44 particles with the inverse-cube repulsion 1/r³ in a periodic 2D cell

44 identical classical particles lie in a periodic cell of area 44, which is a square. They and their images interact by v(r) = 1/r³. Enclose e₀, the least value of the energy per particle e.

Bounds, including those on the frustration, are rounded outwards (lower ones down, upper ones up). Gaps come from the printed bounds.

The edges are 6.633, 6.633, and the wave exp(2πik·x) with indices (n₁ n₂) has k² = q/44, where q = n₁² + n₂². Take Ewald's split v = s + w with s = ∫ exp(−τr²) τ^(1/2) dτ/Γ(3/2) over τ > π, and let a hat denote the Fourier transform. Then e = b + ½ Σ s(r) + ½ Σ m ŵ(k). The first sum is over a particle's partners and images, averaged over particles, and the second over k ≠ 0, with m = |Σ exp(2πik·x)|²/1936. The constant is b = [ŵ(0) − w(0)]/2 = 4.18879. Both sums are nonnegative, so e₀ ≥ 4.188.

A Bravais lattice fits if its reciprocal basis has integer indices with determinant ±44. The best found are:
basis | q | first three r (partners) | ½ Σ s | ½ Σ m ŵ | e, at most
(5 −4) (6 4) | 41, 52 | 0.965 (2), 1.087 (2), 1.215 (2) | 0.19299 | 0.12183 | 4.5037
(2 6) (6 −4) | 40, 52 | 0.953 (2), 1.087 (2), 1.243 (2) | 0.2035 | 0.1272 | 4.5195
(6 −2) (1 7) | 40, 50 | 0.953 (2), 1.066 (2), 1.297 (2) | 0.20874 | 0.13009 | 4.5277
(1 6) (7 −2) | 37, 53 | 0.917 (2), 1.098 (2), 1.348 (2) | 0.244 | 0.148 | 4.581
The best of 304 numerical descents is lower by 0.0333. A particle's nearest partners average 0.091 at 0.97, 0.18 at 0.98, 0.36 at 0.99, 4.36 at 1.03–1.10, 0.5 at 1.12 and 0.091 at 1.15, and its verified energy gives e₀ ≤ 4.4704.

Following Delsarte and Yudin, move a function g(x) = Σ g_k cos(2πk·x)/44 from the first sum to the second. Both stay nonnegative if g lies below s summed over images and g_k ≥ −ŵ(k), and the bound rises by [g₀ − g(0)]/2. Linear programs find g, and Taylor bounds on boxes prove the inequality. Gaps are relative to the 0.282 between b and the upper bound. Unused waves have g_k = 0, so their ½ Σ m ŵ is dropped, which is listed for the best trial on the same scale. The relaxed (dual) optimum can give an unused wave an impossible m ≤ −0.002, and the first with k² < 5.5 is named.
q up to | waves | lower bound | gap | dropped | violated | seconds
13 | 44 | 4.216 | 90% | 39% | m(4 0) = −0.22 | 0.07
29 | 96 | 4.318 | 54% | 38% | m(4 4) = −0.37 | 0.1
49 | 148 | 4.340 | 46% | 30% | m(5 5) = −0.10 | 0.1
98 | 304 | 4.4443 | 9.3% | under 0.1% | m(8 6) = −0.14 | 0.4
146 | 464 | 4.4478 | 8.0% | under 0.1% | m(12 2) = −0.073 | 0.8
221 | 696 | 4.4479 | 8.0% | under 0.1% | m(12 9) = −0.0049 | 0.5
So 4.4479 ≤ e₀ ≤ 4.4704.

Some waves of the best certificate, with m averaged over those related by symmetry (uncertified; 0 means zero within the solvers' tolerance):
indices | number | q | k | ŵ | ŵ + g_k | m, relaxed | m, trial
(1 0) | 4 | 1 | 0.151 | 7.50 | 8.12 | 0 | 2×10⁻⁵
(1 1) | 4 | 2 | 0.213 | 5.90 | 6.46 | 0 | 7×10⁻⁵
(2 0) | 4 | 4 | 0.302 | 4.09 | 4.53 | 0 | 2×10⁻⁵
(4 4) | 4 | 32 | 0.853 | 0.184 | 0.0904 | 0 | 0.0062
(5 3) | 8 | 34 | 0.879 | 0.152 | 0.0612 | 0 | 0.0075
(6 0) | 4 | 36 | 0.905 | 0.127 | 0.0427 | 0 | 0.0003
(6 1) | 8 | 37 | 0.917 | 0.116 | 0.0331 | 0 | 0.00054
(6 2) | 8 | 40 | 0.953 | 0.0883 | 0.013 | 0 | 0.023
(5 4) | 8 | 41 | 0.965 | 0.0807 | 0.012 | 0 | 0.013
(6 3) | 8 | 45 | 1.011 | 0.0566 | 0 | 0.051 | 0.015
(7 0) | 4 | 49 | 1.055 | 0.0399 | 0 | 0.023 | 0.0030
(5 5) | 4 | 50 | 1.066 | 0.0366 | 0 | 0.21 | 0.48
(7 1) | 8 | 50 | 1.066 | 0.0366 | 0 | 0.19 | 0.051
(6 4) | 8 | 52 | 1.087 | 0.0308 | 0 | 0.20 | 0.0022
(7 2) | 8 | 53 | 1.098 | 0.0282 | 0 | 0.20 | 0.35
(7 3) | 8 | 58 | 1.148 | 0.0184 | 0.0027 | 0 | 0.0088
(6 5) | 8 | 61 | 1.177 | 0.0143 | 0.0068 | 0 | 0.0053
(8 0) | 4 | 64 | 1.206 | 0.0111 | 0.0095 | 0 | 0.016
(7 4) | 8 | 65 | 1.215 | 0.0102 | 0.0087 | 0 | 0.00050
(8 1) | 8 | 65 | 1.215 | 0.0102 | 0.010 | 0 | 0.0082
Over all waves, and from unrounded values, the trial's ½ Σ (ŵ + g_k) m is 60% of the gap, with 8% from (5 3), and its pairs' s − g is the rest.

The infinite triangular crystal has e = 4.44637. This cell provably frustrates it, by between 0.0015 and 0.025 per particle.